A two-electron ZnO quantum dot in a magnetic field

Two electrons move in a continuous plane with ħω₀ = 2 meV of parabolic confinement and a perpendicular field of 1 T. ZnO is modelled by one band with m* = 0.3, dielectric constant 8.5 and |g*| = 2, taking 1 hartree = 27211.4 meV and μ_B = 0.057884 meV/T as exact. Is the ground state a singlet or a triplet?

Bounds on ε, on energies and on the fields at which levels change order are rounded outwards (lower ones down, upper ones up). Percentages come from the printed bounds.

In meV, ½ħω_c = 0.057884 × 1/0.3 = 0.1929467, ħω = √(2² + 0.1929467²) = 2.009286, and the effective hartree is 27211.4 × 0.3/8.5² = 112.9885. So the relative motion is p² + r²/4 + λ/r with λ = √(112.9885/2.009286) = 7.498877. If λ/r raises its lowest level of angular momentum m by ε, the energy is 2.009286(2 + m + ε) − 0.1929467m, less 2 × 0.057884 × 1 = 0.115768 for the triplets of odd m. Only m ≥ 0 can win.

In the free state, Bazley gives ε ≥ min(λ/⟨r⟩, 2), and first order ε ≤ λ⟨r⟩/(2m + 1). The tangent 1/r ≥ 3/2a − r²/2a³ leaves an oscillator.
m | ⟨r⟩ | Bazley | a | tangent | first order
0 | √(π/2) | 2.000 | 2.6 | 4.3263 + 1(√0.1467 − 1), so 3.709 | 9.399
1 | (3/2)√(π/2) | 2.000 | 2.8 | 4.0173 + 2(√0.3168 − 1), so 3.142 | 4.700
2 | (15/8)√(π/2) | 2.000 | 3 | 3.7494 + 3(√0.4445 − 1), so 2.749 | 3.525

Now let f be that state times n powers of r. Rayleigh–Ritz gives upper bounds, and the inner projection λ/r ≥ λ|g⟩⟨g|r|g⟩⁻¹⟨g|, on the functions g = (free Hamiltonian − energy)f, gives lower ones.
m | at λ = 0 | simple bounds | n = 8
0 | 4.019 | [11.471, 22.904] | [12.89254, 12.89255]
1 | 5.719 | [12.032, 15.163] | [12.93873, 12.93874]
2 | 7.651 | [13.174, 14.734] | [13.77854, 13.77855]
The tangent at a = 3.3 puts m = 3 above 14.298 even with the Zeeman term, and rises by about 1.3 for each further m. So the ground state is the m = 0 singlet, with the m = 1 triplet 0.04618 to 0.04620 meV higher. Of the listed m, the simple bounds would leave m = 0, 1 and 2 open.

The first five m have these energies at other fields, where a higher m may lie lower.
B (T) | ħω | λ | m = 0 | m = 1 | m = 2 | m = 3 | m = 4
0 | √(4 + 0²) = 2.000 | 7.516 | [12.847, 12.848] | [13.199, 13.200] | [14.111, 14.112] | [15.365, 15.366] | [16.824, 16.825]
0.25 | √(4 + 0.048237²) = 2.0006 | 7.515 | [12.849, 12.850] | [13.125, 13.126] | [14.018, 14.019] | [15.195, 15.196] | [16.635, 16.636]
0.5 | √(4 + 0.096473²) = 2.0023 | 7.512 | [12.858, 12.859] | [13.057, 13.058] | [13.931, 13.932] | [15.032, 15.033] | [16.455, 16.456]
1.5 | √(4 + 0.2894²) = 2.021 | 7.477 | [12.948, 12.949] | [12.843, 12.844] | [13.651, 13.652] | [14.457, 14.458] | [15.818, 15.819]
2 | √(4 + 0.3859²) = 2.037 | 7.448 | [13.027, 13.028] | [12.771, 12.772] | [13.549, 13.550] | [14.213, 14.214] | [15.548, 15.549]
3 | √(4 + 0.5788²) = 2.082 | 7.367 | [13.247, 13.248] | [12.693, 12.694] | [13.420, 13.421] | [13.809, 13.810] | [15.105, 15.106]

These selected pairs of levels provably change order:
m | n | between (T) | width/upper end | time
0 and 1 | 2 | not resolved | – | –
0 and 1 | 3 | 0.75 and 3.58 | 79% | 0.36 s
0 and 1 | 4 | 1.142 and 1.163 | 1.8% | 0.27 s
0 and 1 | 6 | 1.15194 and 1.15195 | 0.00087% | 0.19 s
1 and 3 | 8 | 7.07308 and 7.07309 | 0.00014% | 0.25 s